Weighted clusters for the spin-1/2 XXZ model on the square-hexagon-dodecagon lattice with the short diagonals of its hexagons, J = (1, 1, 1, 1), Δ = 0.5

Spins 1/2 sit on the infinite square-hexagon-dodecagon lattice with the short diagonals of its hexagons. Its 2D cell has twelve sites (A1 to A12), and A12(0,1) is A12 shifted by (0,1) cells. Each cell's 30 bonds form four symmetry classes:
class 1, J₁ = 1: A1–A7, A2–A5, A3–A4, A6–A11, A8–A12, A9–A10 (making dimers)
class 2, J₂ = 1: A1–A12(0,1), A2–A6, A3–A9(1,0), A4–A10(1,0), A5–A11, A7–A8(0,1) (making dimers)
class 3, J₃ = 1: A1–A2, A3–A7, A4–A5, A6–A9, A8–A11, A10–A12 (making dimers)
class 4, J₄ = 1: A1–A3, A1–A5, A2–A4, A2–A7, A3–A5, A4–A7, A6–A8, A6–A10, A8–A10, A9–A11, A9–A12, A11–A12 (short diagonals, making triangles)
H = Σ J (SˣᵢSˣⱼ + SʸᵢSʸⱼ + Δ SᶻᵢSᶻⱼ) counts each bond once, with Δ = 0.5 and ħ = 1. Bound the ground-state energy per site, e.

Bounds are rounded outwards (lower ones down, upper ones up). Gaps and percentages come from the printed numbers.

Let t₁, t₂, t₃, t₄ be the means of ⟨SˣSˣ + SʸSʸ⟩ over each class and z₁, z₂, z₃, z₄ those of ⟨SᶻSᶻ⟩ over each class. Then e = 0.5 t₁ + 0.5 t₂ + 0.5 t₃ + t₄ + 0.25 z₁ + 0.25 z₂ + 0.25 z₃ + 0.5 z₄. One bond splits by its total Sᶻ, with levels −0.625, 0.375, 0.125. Term by term, e ≥ −(5/2) × 0.625 = −1.5625.

Any state bounds e from above. These repeat a unit along the given cell vectors, perhaps with commuting or disjoint gates on top, so that interval arithmetic can evaluate them on the infinite lattice.
optimized unit | repeated by | e ≤
24 unentangled spins | (1,0) (1,−2) | −0.3511
24 spins with 60 commuting gates exp(−iθSᶻSᶻ), one a bond, in local axes | (1,0) (1,−2) | −0.4295
one 12-site cluster | (1,0) (0,1) | −0.4353
one 12-site cluster joined by two 4-site gates | (1,0) (0,1) | −0.4600

For Anderson's cluster bound, spread one cell's total couplings, 6 for t₁, 6 for t₂, 6 for t₃, 12 for t₄, 3 for z₁, 3 for z₂, 3 for z₃ and 6 for z₄, over the matching terms in a cluster, to make an operator W. Averaged over its symmetry copies, ⟨W⟩ = 12e in the ground state, so e ≥ λ/12 for its lowest eigenvalue λ. The weights can be tuned, and other terms added with weights that cancel over equivalent places, since neither changes that average. These are six of 50 clusters tried with tuned weights, each the best trade-off of bound and simplicity in its size range, except V, picked as a weaker contrast:
I, A1 with its five neighbours: A1, A7, A2, A3, A5, A12(0,1)
II, a square with four of its six neighbours: A1, A2, A4, A3, A5, A7, A9(1,0), A10(1,0)
III, a square with four of its six neighbours and two further sites: A1, A2, A4, A3, A5, A7, A9(1,0), A10(1,0), A11, A8(0,1)
IV, a square with four of its six neighbours and four further sites: A1, A2, A4, A3, A5, A7, A9(1,0), A10(1,0), A6(1,0), A12(1,0), A11, A8(0,1)
V, a class-4 triangle with its six neighbours and three further sites: A1, A3, A5, A2, A4, A7, A11, A9(1,0), A12(0,1), A6, A8(0,1), A10(1,0)
VI, a square with four of its six neighbours and six further sites: A1, A2, A4, A3, A5, A7, A9(1,0), A10(1,0), A6(1,0), A12(1,0), A8(1,0), A11(1,0), A11, A8(0,1)

The table has certified lower bounds on e, with the number of free weights in brackets. The gap is from a row's best bound to the best trial state's energy, relative to that energy's magnitude, 0.4600.
cluster | sites | bonds by class | equal weights | tuned weights | added pair terms | added four-site terms | gap | seconds
I | 6 | 2+1+2+4 | −0.7348 | −0.5461 (10) | −0.5461 (12) | −0.5432 (28) | 18% | 0.2
II | 8 | 4+2+3+6 | −0.5917 | −0.5326 (10) | −0.5293 (12) | −0.5229 (63) | 14% | 0.7
III | 10 | 4+4+3+6 | −0.5597 | −0.5187 (12) | −0.5167 (24) | not run | 12% | 0.7
IV | 12 | 4+4+5+8 | −0.5497 | −0.5099 (16) | −0.5067 (34) | not run | 10% | 4
V | 12 | 6+6+3+6 | −0.5885 | −0.5159 (2) | none free | not run | 12% | 1
VI | 14 | 6+4+6+12 | −0.5584 | −0.5053 (24) | −0.5031 (52) | not run | 9.4% | 30
On VI, tuned weights close 54% of the gap from −0.5584 and added pair terms 2.2%.

Number the sites of V from 1 to 12. Each row's terms share its weight evenly.
for | terms | equal weight | mean in a ground state of that W | tuned weight
t₁ | 1–6, 2–5, 3–4 | 3 | 0.007 | 6
t₁ | 7–10, 8–12, 9–11 | 3 | −0.467 | 0
t₂ | 1–9, 2–8, 3–7, 4–10, 5–12, 6–11 | 6 | −0.111 | 6
t₃ | 1–4, 2–6, 3–5 | 6 | −0.322 | 6
t₄ | 1–2, 1–3, 2–3, 4–5, 4–6, 5–6 | 12 | −0.149 | 12
z₁ | 1–6, 2–5, 3–4 | 1.5 | −0.005 | 2.9
z₁ | 7–10, 8–12, 9–11 | 1.5 | −0.225 | 0.1
z₂ | 1–9, 2–8, 3–7, 4–10, 5–12, 6–11 | 3 | −0.034 | 3
z₃ | 1–4, 2–6, 3–5 | 3 | −0.147 | 3
z₄ | 1–2, 1–3, 2–3, 4–5, 4–6, 5–6 | 6 | −0.068 | 6
Equal weights let t₁ be −0.467 on 7–10 but 0.007 on the equivalent 1–6. Tuning gives these two terms the weights 0 and 2.0, and both means become −0.131 in a mixture of the tuned W's lowest states. For total Sᶻ = 0, 1, 2, 3, 4, W's lowest levels are −6.1899, −5.9604, −5.6789, −5.3497, −3.4565, and no other sector goes below the least of them. With these rounded weights, interval Cholesky factorization proves W ≥ −6.1900, so e ≥ −0.5159.

The best lower bound is the table's entry for VI with added pair terms, whose certificate isn't printed. So −0.5031 ≤ e ≤ −0.4600, which is 0.1089 to 0.1520 below the unentangled state's −0.3511. Diagonalizing 12 sites with periods (1,0) (0,1) gives an uncertified −0.4864.
uncertified mean | optimum of cluster VI | best trial state | difference × coefficient in e
t₁ | −0.1621 | −0.2979 | −0.0679
t₂ | −0.3196 | −0.2500 | 0.0348
t₃ | −0.1018 | 0.0162 | 0.0590
t₄ | −0.1310 | −0.1158 | 0.0152
z₁ | −0.0619 | −0.1206 | −0.0147
z₂ | −0.1226 | −0.0951 | 0.0069
z₃ | −0.0383 | −0.0017 | 0.0092
z₄ | −0.0493 | −0.0481 | 0.0006
The last column adds up to 0.0431, which is cluster VI's gap.

Retuning cluster IV, without added terms, at other values of Δ gives these bounds, beside some of its uncertified means:
Δ | e ≥ | z₁ | z₂ | z₃ | z₄
−0.1 | −0.4276 | −0.03 | −0.11 | −0.03 | −0.03
0.1 | −0.4520 | −0.04 | −0.11 | −0.03 | −0.04
0.3 | −0.4795 | −0.05 | −0.12 | −0.03 | −0.04
0.7 | −0.5430 | −0.06 | −0.13 | −0.04 | −0.06
0.9 | −0.5790 | −0.07 | −0.14 | −0.05 | −0.06
1.3 | −0.6615 | −0.08 | −0.17 | −0.05 | −0.07
Used as a trial state at another Δ, the original ground state has energy e + (0.5 z₁ + 0.5 z₂ + 0.5 z₃ + z₄)(Δ − 0.5), which can't be below that row's bound. Since e ≤ −0.4600, Δ = 1.3 gives 0.5 z₁ + 0.5 z₂ + 0.5 z₃ + z₄ ≥ (−0.6615 + 0.4600)/0.8 ≥ −0.252 and Δ = −0.1 gives 0.5 z₁ + 0.5 z₂ + 0.5 z₃ + z₄ ≤ (−0.4276 + 0.4600)/(−0.6) ≤ −0.054.